Weighted cluster bounds for the spinless model with two repulsions on the face-centred cubic lattice at n = 1/2

Spinless fermions move on an infinite three-dimensional lattice. The bond vectors, in the lattice basis, are of two types:
  α: (1,0,0), (0,1,0), (0,0,1), (1,0,−1), (1,−1,0), (0,1,−1), with t = 1, V = 4
  β (farther pairs): (1,1,−1), (1,−1,1), (1,−1,−1), with t = 0, V = 2
Each site has 18 bonds.

  H = Σ_bonds [−t T_ij + V q_i q_j],

with T_ij = c†_i c_j + h.c. and q_i = n_i − ½. There are n = 1/2 fermions per site, and e is the ground-state energy per site. How well do clusters of 2 to 14 sites bound e from below?

Bounds are rounded outwards (lower ones down, upper ones up), and a tiny safety margin can shift even round values. Unless stated otherwise, gaps and percentages come from the printed numbers.

Single bonds. First write H as a sum of two-site operators h.
  α, 6 per cell: h = −T_12 + 4 q_1 q_2. With N = 0 to 2 fermions the lowest levels are 1, −2 and 1.
  β, 3 per cell: h = 2 q_1 q_2. The levels are 0.5, −0.5 and 0.5.
The minima add, so e ≥ 6 × (−2) + 3 × (−0.5) = −13.5000.

Upper bounds come from trial states. Uncorrelated sites, filled at random, have energy 0. A Hartree–Fock state in a doubled cell (densities that differ by up to 0.87 on equivalent sites) gives e ≤ −1.8266. Separate rods holding 4/9 of the bonds, in matrix-product states of bond dimension 50, give e ≤ −1.4954. A gap is the distance from a lower bound to −1.8266, relative to the energy 1.8266 gained over the uncorrelated sites.

Anderson's clusters. Averaging a ground state over the lattice's symmetries keeps its energy and gives equivalent terms equal means. So if a cluster operator h has the same total coefficient, for each type of term, as one cell of H − μ Σ q_i, then e = ⟨h⟩, which is at least the lowest level λ of h over all sectors of particle number. Each bound has its own best μ, and a cluster's means refer to a mixture of the lowest states of h with the right density. The table gives the lower bound on e when each total is shared equally, and when the shares are optimized. Sites are named by position, so 100 is the site at (1,0,0).
row | sites | shape | bonds | largest sector | equal weights | optimized | gap | seconds
(a) | 010 011 100 | triangle | 2α 1β | 3 | −7.5001 | −7.5001 | 311% | <0.1
(b) | 010 011 100 110 | complete graph | 5α 1β | 6 | −5.5633 | −5.1458 | 182% | <0.1
(c) | 010 011 100 101 110 | complete graph | 8α 2β | 10 | −3.9271 | −3.6962 | 102% | <0.1
(d) | 001 010 011 100 101 110 | complete graph | 12α 3β | 20 | −3.5001 | −3.5001 | 92% | <0.1
(e) | 001 002 010 011 100 101 110 | 23 triangles | 15α 3β | 35 | −3.5535 | −3.2252 | 77% | 0.1
(f) | 011 012 020 021 101 110 111 120 | 28 triangles | 18α 4β | 70 | −3.6512 | −3.1454 | 72% | 0.2
(g) | 010 011 012 020 021 101 110 111 120 | 33 triangles | 21α 5β | 126 | −3.4938 | −3.0682 | 68% | 0.5
(h) | 001 002 010 011 012 100 101 110 111 | 34 triangles | 21α 5β | 126 | −3.4151 | −3.0599 | 68% | 0.7
(i) | 001 002 010 011 012 100 101 102 110 111 | 44 triangles | 25α 6β | 252 | −3.2809 | −2.9337 | 61% | 0.5
(j) | 001 002 010 011 012 020 021 100 101 102 110 111 | 57 triangles | 32α 8β | 924 | −3.1695 | −2.7730 | 52% | 3
(k) | 011 012 020 021 101 102 110 111 112 120 121 201 210 211 | 78 triangles | 40α 13β | 3432 | −3.0381 | −2.6607 | 46% | 6
(l) | 011 012 020 021 022 101 110 111 112 120 121 210 211 220 | 74 triangles | 39α 11β | 3432 | −2.9983 | −2.6461 | 45% | 11
With equal weights (e) and (f) each lose to some smaller cluster. Optimized, (i) with 10 sites beats every equal-weight row. At equal size, optimized (l) beats (k) despite having fewer bonds.

Number the sites as listed, from 1. Row (b) has bonds α 12 13 14 24 34, β 23. Its optimized weights, at μ = 0, round to
  h = −5.14(T_12 + T_13 + T_24 + T_34)/4 − 0.86 T_14 + 18.49(q_1 q_2 + q_1 q_3 + q_2 q_4 + q_3 q_4)/4 + 5.51 q_1 q_4 + 6 q_2 q_3 − 1.29(q_1 + q_4)/2 + 1.29(q_2 + q_3)/2.
With 0, 1, 2, … fermions the lowest levels are about 7.50, −3.17, −5.146, −2.41, 7.50. The proved minimum gives e ≥ −5.1462. A separate certificate, not shown, has less rounded coefficients, and its own minimum over all particle numbers gives −5.1458.

Row (c) has bonds α 12 13 15 24 25 34 35 45, β 14 23. Its optimized weights, at μ = 0.93, round to
  h = −3.46(T_12 + T_13 + T_24 + T_34)/4 − 2.54(T_15 + T_25 + T_35 + T_45)/4 + 12(q_1 q_2 + q_1 q_3 + q_2 q_4 + q_3 q_4)/4 + 12(q_1 q_5 + q_2 q_5 + q_3 q_5 + q_4 q_5)/4 + 6(q_1 q_4 + q_2 q_3)/2 − 0.93 q_5.
The levels are about 7.96, −0.70, −3.697, −3.697, −0.70, 7.03. The proved minimum gives e ≥ −3.6966. A separate certificate with less rounded coefficients gives −3.6962.

Row (f) has bonds α 12 13 14 15 16 17 24 27 34 36 38 47 48 56 57 67 68 78, β 18 25 37 46. In its certificate, at μ = 1.39, h is the sum over rows of the coefficient times the average of the operators.
operators | equal share | mean at equal shares (uncertified) | optimized coefficient, rounded
T_ij on α bonds, total −6:
  T_12, T_15, T_27, T_57 | 2/9 | 0.39 | −1.65
  T_13, T_78 | 1/9 | 0.43 | −0.52
  T_14, T_16, T_47, T_67 | 2/9 | 0.24 | −1.75
  T_17 | 1/18 | −0.06 | −0.61
  T_24, T_56 | 1/9 | 0.62 | −0.45
  T_34, T_36, T_48, T_68 | 2/9 | 0.32 | −0.84
  T_38 | 1/18 | 0.27 | −0.18
q_i q_j on α bonds, total 24:
  q_1 q_2, q_1 q_5, q_2 q_7, q_5 q_7 | 2/9 | −0.07 | 1.18
  q_1 q_3, q_7 q_8 | 1/9 | −0.09 | 3.67
  q_1 q_4, q_1 q_6, q_4 q_7, q_6 q_7 | 2/9 | 0.02 | 8.41
  q_1 q_7 | 1/18 | 0.05 | 2.59
  q_2 q_4, q_5 q_6 | 1/9 | −0.14 | 0.64
  q_3 q_4, q_3 q_6, q_4 q_8, q_6 q_8 | 2/9 | −0.08 | 6.12
  q_3 q_8 | 1/18 | 0.03 | 1.39
q_i q_j on β bonds, total 6:
  q_1 q_8, q_3 q_7 | 1/2 | −0.10 | 4.29
  q_2 q_5 | 1/4 | −0.06 | −0.31
  q_4 q_6 | 1/4 | −0.003 | 2.02
q_i, total −1.39:
  q_1, q_7 | 1/4 | −0.09 | −0.78
  q_2, q_5 | 1/4 | 0.03 | −0.29
  q_3, q_8 | 1/4 | 0.20 | 0.06
  q_4, q_6 | 1/4 | −0.14 | −0.38
The levels are about 8.19, 0.98, −2.11, −3.147, −3.147, −3.148, −2.43, 0.86, 6.80. The proved minimum gives e ≥ −3.1485. A separate certificate with less rounded coefficients gives −3.1454. Equal weights let ⟨T_24⟩ exceed ⟨T_17⟩ by 0.68, and the optimum brings both to about 0.31.

Reweighting (f) gains 0.5058, or 28% of its gap at equal weights. By the unrounded bounds of separate runs, reweighting only q_i q_j gives 78% of that gain, only T_ij gives 41% and only q_i gives 19%. Reweighting all but q_i q_j gives 52%, all but T_ij gives 83% and all but q_i gives 93%.

The gap 1.3188 of (f) splits among the terms of H by the difference of their uncertified means:
term | coefficient per site | mean in the bound | in the best trial state | part of the gap
T_ij on α bonds | −6 | 0.31271 | 0.09761 | 1.291
q_i q_j on α bonds | 24 | −0.03896 | −0.00492 | 0.817
q_i q_j on β bonds | 6 | −0.05567 | −0.18718 | −0.789

Result: −2.6461 ≤ e ≤ −1.8266, a gap of 45%. The lower bound comes from row (l), by a separate certificate that is not shown.